Vibrational levels v = 0 to 4 of ¹³³Cs¹³⁰Te

The ²Π state of ¹³³Cs¹³⁰Te, not rotating and with electron spin ignored, is modelled in cm⁻¹ on the whole line by

H = −0.2267 d²/dx² + V, V = 11630y² − 100y³ + 1200y⁴ + 1600y⁵ + 800y⁶, y = 1 − e⁻ˣ < 1.

Here x = 0.94(r − 3.506) for a bond length r in Å, and the reduced mass 65.694 u gives the kinetic coefficient K = 0.2267. V was fitted to CCSD(T)/def2-TZVPP energies from 3.19 to 3.92 Å (rms error 0.2 cm⁻¹ about its unrounded minimum) and made to keep a single well outside that range; the rounded numbers define H.

Enclose the eigenvalues E₀ < … < E₄. Could a single Morse curve have these 5 levels? All claims are about this model, not about experiment.

Bounds, including derived ones and any figure marked "at least", are rounded outwards (lower ones down, upper ones up). Unless stated otherwise, widths and differences come from the printed numbers.

A lower bound on E₄ from a trial function needs one on E₅ first. The Morse curve M = 11700y² − 2 lies under V, since V − M ≈ 2 − 70y² − 100y³ + 1200y⁴ + 1600y⁵ + 800y⁶ is never negative for y ≤ 1 (Sturm's theorem). Its levels, 103.0027(v + ½) − 0.2267(v + ½)² − 2, are lower bounds by the min–max principle: E₀ ≥ 49.4, E₁ ≥ 151.9, E₂ ≥ 254.0, E₃ ≥ 355.7, E₄ ≥ 456.9 and E₅ ≥ 557.6.

As trial functions take φ_v = exp(−(226.44 − v)x − 226.95e⁻ˣ) L_v^(452.88 − 2v)(453.9e⁻ˣ), with L a Laguerre polynomial. They are the eigenfunctions of a Morse curve close to 11676(y − 4.41×10⁻⁵)², and their mean energies ε and variances σ² are rational. Kato's inequalities, ε − σ²/(β − ε) ≤ E_v ≤ ε + σ²/(ε − α) for E_(v−1) ≤ α < ε < β ≤ E_(v+1), pass each level's best bound so far to its neighbour. Going down, the first step is 458.232928 − 0.09020/(557.6 − 458.232928) for E₄. Going up from E₀ ≤ 51.30750, the first step is 153.613878 + 0.01654/102.306378 for E₁.

v | ε | σ² | lower | upper
0 | 51.307491 | 0.01047 | 51.30738 | 51.30750
1 | 153.613878 | 0.01654 | 153.61371 | 153.61404
2 | 255.535109 | 0.02867 | 255.53482 | 255.53540
3 | 357.073900 | 0.04483 | 357.07345 | 357.07435
4 | 458.232928 | 0.09020 | 458.23202 | 458.23382

Lehmann's method uses all functions at once: if (H − λ)(H − 557.6) is negative on a j-dimensional space, at least j levels lie between λ and 557.6, and as at most 5 lie below that, E_(5−j) > λ. Take exp(−(222.44 + k)x − 226.95e⁻ˣ) for k = 0, …, N − 1, which span φ₀ to φ₄ at N = 5. With Ritz values from above, the widths, in parts per million of the fundamental (102.3 cm⁻¹), are as follows. The first row is the table above, and the others are taken before rounding. Only the first row's time includes optimizing the exponents.

functions | E₀ | E₁ | E₂ | E₃ | E₄ | time
one each | 1.2 | 3.2 | 5.7 | 8.8 | 18 | 600 ms
N = 5 | 0.0015 | 0.11 | 0.43 | 1.5 | 8.2 | 8 ms
N = 9 | <0.001 | <0.001 | <0.001 | <0.001 | 0.57 | 10 ms
N = 13 | <0.001 | <0.001 | <0.001 | <0.001 | <0.001 | 10 ms

Combining the same 5 functions divides the width by 800 for E₀, and by 2.2 for E₄. To these digits no ε falls below its level, though only that of φ₀ is an upper bound in general. The best of these enclosures for ¹³³Cs¹³⁰Te, rounded outwards, are:

v | E_v | E_v − 2E_(v−1) + E_(v−2)
0 | [51.30744, 51.30745] | –
1 | [153.61381, 153.61382] | –
2 | [255.53508, 255.53509] | [−0.38512, −0.38508]
3 | [357.07387, 357.07388] | [−0.38250, −0.38246]
4 | [458.23269, 458.23270] | [−0.37999, −0.37995]

A Morse spectrum has equal second differences, so these levels are not one. Extrapolating it from the lowest three gives 6E₂ − 8E₁ + 3E₀ for v = 4. That lies in [458.22224, 458.22241], and is too low by at least 0.010 cm⁻¹.

Gaps and ratios use the printed bounds unless stated. Intermediate decimals and uncertified values are each rounded from full precision.